A particle in a floor plan of 15 rectangles

· · · A · ·
B C D E F G
H I J K · L
M N O · · ·

The columns are 3, 2, 1, 1, 2 and 2 wide, and the rows, from the top, 3, 4, 2 and 2 high. Bound the lowest eigenvalue λ of the continuum −∇² in the lettered region, with ψ = 0 on its walls. Is the five-point finite-difference eigenvalue a bound here?

Bounds are rounded outwards (lower ones down, upper ones up). Gaps and percentages come from the printed bounds.

Enlarging the region lowers λ, so the enclosing 11×11 box gives λ ≥ π²(1/121 + 1/121) ≥ 0.1631. Rounding it into a disc of the same area 77 also lowers it (Faber–Krahn), so λ ≥ 2.4048²π/77 ≥ 0.2359. Along a wall-to-wall chord of length ℓ, the kinetic energy is at least π²/ℓ² per unit probability. Summed over the axis-parallel chords through a point, 1/ℓ² is 1/121 + 1/81 = 202/9801 in E; 1/121 + 1/64 = 185/7744 in B, C and D; 1/81 + 1/49 = 130/3969 in K; 1/64 + 1/49 = 113/3136 in H, I and J; 1/121 + 1/36 = 157/4356 in G; 1/64 + 1/36 = 25/576 in M, N and O; and no less in A, F and L. So λ ≥ 202π²/9801 ≥ 0.2034.

The inscribed 6×8 rectangle BCDHIJMNO gives λ ≤ 25π²/576 ≤ 0.4284. A better trial state mixes the normalized ground states of three rectangles, each extended by zero: u₁ on BCDHIJMNO (6×8, level 0.4284), u₂ on BCDEHIJK (7×6, level 0.4756) and u₃ on BCDEFG (11×4, level 0.6985). Where they overlap, (∫uᵢuⱼ, ∫∇uᵢ·∇uⱼ) is (0.858, 0.306) for u₁u₂; (0.397, 0.0938) for u₁u₃; (0.629, 0.224) for u₂u₃. These are rounded to the safe side, and ψ = 10u₁ + 5u₂ + 3u₃ has ∫ψ² ≥ 262.49 and ∫|∇ψ|² ≤ 103.9645, so λ ≤ 0.3961.

Hersch's method gives each shared edge its own number p, and adds p∫ψ² over that edge to the energy on one side and −p∫ψ² on the other, which changes nothing in total. Each rectangle then separates into intervals with these Robin coefficients at their ends (∞ at walls), and λ is at least the lowest rectangle's level. The table gives each interval's two coefficients and its ground state, with rounded constants and coordinates measured within the rectangle, and adds up the exact levels, each rounded down.

rectangle | x ends: ground state | y ends: ground state | level ≥
A | (∞, ∞): sin(πx) | (−3.08, ∞): sinh(3.08(3−y)) | 9.869 − 9.487 = 0.382
B | (∞, −0.14): sin(0.415x) | (0.02, ∞): sin(0.405(4−y)) | 0.172 + 0.164 = 0.336
C | (0.14, 0.17): cos(0.384x − 0.35) | (0.07, ∞): sin(0.433(4−y)) | 0.147 + 0.187 = 0.334
D | (−0.17, 0.32): cos(0.302x + 0.51) | (0.2, ∞): sin(0.490(4−y)) | 0.091 + 0.239 = 0.330
E | (−0.32, 0.54): sin(0.210(1−x) + 0.37) | (0.5, 3.08): sin(0.537(4−y) + 0.17) | 0.043 + 0.288 = 0.331
F | (−0.54, 0.58): sinh(0.535(2−x) + 1.6) | (∞, ∞): sin(πy/4) | −0.287 + 0.616 = 0.329
G | (−0.58, ∞): sinh(0.352(2−x)) | (1.47, ∞): sin(0.677(4−y)) | −0.124 + 0.458 = 0.334
H | (∞, −0.12): sin(0.434x) | (0.4, −0.02): cos(0.380y − 0.81) | 0.188 + 0.144 = 0.332
I | (0.12, 0.33): cos(0.448x − 0.26) | (0.47, −0.07): cos(0.362y − 0.91) | 0.200 + 0.130 = 0.330
J | (−0.33, 0.88): sin(0.468(1−x) + 0.49) | (0.88, −0.2): sin(0.334y + 0.36) | 0.218 + 0.111 = 0.329
K | (−0.88, ∞): sin(0.593(1−x)) | (∞, −0.5): y | 0.351
L | (∞, ∞): sin(πx/2) | (∞, −1.47): sinh(1.46y) | 2.467 − 2.137 = 0.330
M | (∞, −0.11): sin(0.442x) | (∞, −0.4): sin(0.380y) | 0.195 + 0.144 = 0.339
N | (0.11, 0.64): cos(0.537x − 0.20) | (∞, −0.47): sin(0.211y) | 0.288 + 0.044 = 0.332
O | (−0.64, ∞): sin(1.00(1−x)) | (∞, −0.88): sinh(0.815y) | 1.005 − 0.665 = 0.340

Hence λ ≥ 0.329, set by F and J. Subdividing tightens this. Each row below uses the optimal p on its grid for the lower bound, and Rayleigh–Ritz with piecewise biquadratic functions for the upper one. Graded parts grow as 1:3:5:… from both ends.

parts per side | numbers p | functions | lower | upper | gap/upper | time
1 | 19 | 39 | 0.333 | 0.350 | 4.9% | 9 ms
2 equal | 98 | 197 | 0.3384 | 0.3466 | 2.4% | 20 ms
4 equal | 436 | 873 | 0.3419 | 0.3457 | 1.1% | 50 ms
8 equal | 1832 | 3665 | 0.3437 | 0.3454 | 0.49% | 0.2 s
8 graded | 1832 | 3665 | 0.34437 | 0.34521 | 0.24% | 0.2 s
16 graded | 7504 | 15009 | 0.34493 | 0.34517 | 0.070% | 1.2 s

The certificate's 0.329 closes 85% of the gap between Faber–Krahn's 0.2359 and the upper bound 0.34517.

On a box, the five-point Laplacian always underestimates λ. On this region it gives, in floating point:

spacing | inner points | eigenvalue | verdict
1/2 | 261 | 0.34779 | too high
1/3 | 622 | 0.34692 | too high
1/4 | 1137 | 0.34644 | too high
1/6 | 2629 | 0.34596 | too high
1/8 | 4737 | 0.34572 | too high
1/12 | 10801 | 0.34550 | too high

So it is not a lower bound here.